A ground-state bootstrap for the cluster–Ising chain in a field

Each site n ∈ ℤ has a spin ½, with Pauli matrices Xₙ, Yₙ, Zₙ, and

H = Σₙ [−XₙZₙ₊₁Xₙ₊₂ − 0.5 XₙXₙ₊₁ + 0.5 Zₙ].

Without a trial state, bound ⟨ZₙZₙ₊₁⟩ and the energy per site, e, in every translation-invariant ground state.

Bounds are rounded outwards (lower ones down, upper ones up). Widths and percentages come from the printed bounds.

A ground state is stationary and no local operator A can lower its energy, so ⟨[H, A]⟩ = 0 and ⟨A†[H, A]⟩ ≥ 0. Here

[H, Xₙ] = 2i(0.5Yₙ − Xₙ₋₁YₙXₙ₊₁),
[H, Yₙ] = 2i(−0.5Xₙ − 0.5Xₙ₋₁Zₙ − 0.5ZₙXₙ₊₁ − Xₙ₋₂Zₙ₋₁Zₙ + Xₙ₋₁XₙXₙ₊₁ − ZₙZₙ₊₁Xₙ₊₂),
[H, Zₙ] = 2i(0.5Xₙ₋₁Yₙ + 0.5YₙXₙ₊₁ + Xₙ₋₂Zₙ₋₁Yₙ + YₙZₙ₊₁Xₙ₊₂).

A semidefinite program over locally translation-invariant density matrices on four spins gives only ⟨ZₙZₙ₊₁⟩ ≥ −1. Each line adds one equation, or the real part of one inequality, rescaled and with its strings translated to the origin. It was picked for its gain and brevity, from up to 12 violated ones tried at that step. Its value at the previous optimum and the program's new bound follow. Any last steps that gained almost nothing are left out.
- A = X₁ − 2X₁Z₂ + Z₁X₂: ⟨7Z₁ − 9X₁X₂ − Y₁Y₂ − 8Z₁Z₂ − 11X₁Z₂X₃ + 2X₁Z₂Z₃X₄⟩ ≤ 0 (was 8.00), and now ⟨ZₙZₙ₊₁⟩ ≥ −0.895.
- A = X₁Y₂: ⟨Z₁ − X₁X₂ − Y₁Y₂ + X₁Z₂X₃ + 2X₁Z₂Z₃X₄⟩ = 0 (was −0.96), and now ⟨ZₙZₙ₊₁⟩ ≥ −0.862.
- A = X₁ − X₁Z₂ + Z₁X₂: ⟨4Z₁ − 3X₁X₂ − Y₁Y₂ − 4Z₁Z₂ − 5X₁Z₂X₃ + 2X₁Z₂Z₃X₄⟩ ≤ 0 (was 0.24), and now ⟨ZₙZₙ₊₁⟩ ≥ −0.846.

Starting afresh from ⟨ZₙZₙ₊₁⟩ ≤ 1:
- A = 2X₁X₂ − iX₁Y₂ − 2iY₁X₂: ⟨13Z₁ − 5X₁X₂ + 2Y₁Y₂ + 6Z₁Z₂ − 12X₁X₃ − 18X₁Z₂X₃⟩ ≤ −6 (was 6.00), and still ⟨ZₙZₙ₊₁⟩ ≤ 1.
- A = X₁Y₂: ⟨Z₁ − X₁X₂ − Y₁Y₂ + X₁Z₂X₃ + 2X₁Z₂Z₃X₄⟩ = 0 (was −0.96), and now ⟨ZₙZₙ₊₁⟩ ≤ 0.938.
- A = Z₂ + 2X₁X₂ − 2iY₁X₂: ⟨9Z₁ − 4X₁X₂ + Y₁Y₂ + 6Z₁Z₂ − 8X₁X₃ − 4X₁X₂Z₃ − 17X₁Z₂X₃ + 2X₁Z₂Z₃X₄⟩ ≤ −4 (was −1.45), and now ⟨ZₙZₙ₊₁⟩ ≤ 0.920.
- A = X₁Y₂ + Y₁X₂ − 2iY₁Y₂: ⟨8Z₁ − 6X₁X₂ + Y₁Y₂ + 4Z₁Z₂ − 2X₁X₂Z₃ − 12X₁Z₂X₃ − 2Z₁X₂X₃ − 4X₁Z₂X₃Z₄ − 4Z₁X₂Z₃X₄⟩ ≤ −4 (was −3.54), and now ⟨ZₙZₙ₊₁⟩ ≤ 0.909.

Starting afresh from e ≤ 1.140:
- A = X₁X₂ − 2iY₁X₂ − 2Y₁Y₂: ⟨13Z₁ − 8X₁X₂ + 6Z₁Z₂ − 4X₁X₃ − 4X₁X₂Z₃ − 18X₁Z₂X₃ − 8X₁Z₂X₃Z₄⟩ ≤ −6 (was 26.91), and now e ≤ 0.411.
- A = 2Y₁ − 2Y₁Z₂ + iZ₁X₂: ⟨7Z₁ − 24X₁X₂ − 2Y₁Y₂ − 8Z₁Z₂ + 20X₁X₃ + 8X₁X₂Z₃ − 48X₁Z₂X₃ + 8X₁Z₂X₄ + 16X₁Z₂X₃Z₄ + 4X₁Z₂Z₃X₄⟩ ≤ −4 (was 57.55), and now e ≤ −0.056.
- A = 2X₁ − 2iY₁ + iY₁Z₂: ⟨5Z₁ − 10X₁X₂ − 4Z₁Z₂ − 8X₁X₃ + 4X₁X₂Z₃ − 38X₁Z₂X₃ + 8X₁Z₂X₃Z₄⟩ ≤ −8 (was 7.99), and now e ≤ −0.104.

The state may be averaged over complex conjugation and over the Pauli strings that commute with H, which settles many equations. With the remaining ones that fit the window (for single strings A within it), and the inequalities of all A on k adjacent spins, the bounds are as follows. Widths are those of e, relative to the estimate |e| ≈ 1.11368 from the trial state below.

spins | k | equations | ⟨ZₙZₙ₊₁⟩ | e | width / |e| | time
3 | 1 | 0 | −0.969 to 1 | −1.216 to 0.301 | 136% | 0.07 s
4 | 2 | 2 | −0.633 to 0.887 | −1.140 to −0.235 | 81% | 0.1 s
5 | 3 | 14 | −0.008 to 0.221 | −1.139 to −1.074 | 5.8% | 0.5 s
6 | 3 | 68 | 0.028 to 0.152 | −1.1217 to −1.095 | 2.4% | 6 s

A matrix-product state of bond dimension 32 has ⟨ZₙZₙ₊₁⟩ = 0.0670 and proves e ≤ −1.11368. On six spins:

conditions | ⟨ZₙZₙ₊₁⟩
equations only | −0.649 to 0.613
equations, k = 1 | −0.541 to 0.612
equations, k = 2 | −0.283 to 0.608
equations, k = 3 | 0.028 to 0.152
e ≤ −1.11368 only | 0.013 to 0.210
equations, k = 3, e ≤ −1.11368 | 0.059 to 0.124

The interval from commutators, of width 0.124, is 1.6 times narrower than the one from the trial energy, of width 0.197. On six spins positivity alone gives e ≥ −1.1217, and commutators add nothing to these digits. Without a trial state, the best bounds are 0.028 ≤ ⟨ZₙZₙ₊₁⟩ ≤ 0.152 and −1.1217 ≤ e ≤ −1.095. They come from the first table's row for six spins. The programs' certificates are not printed.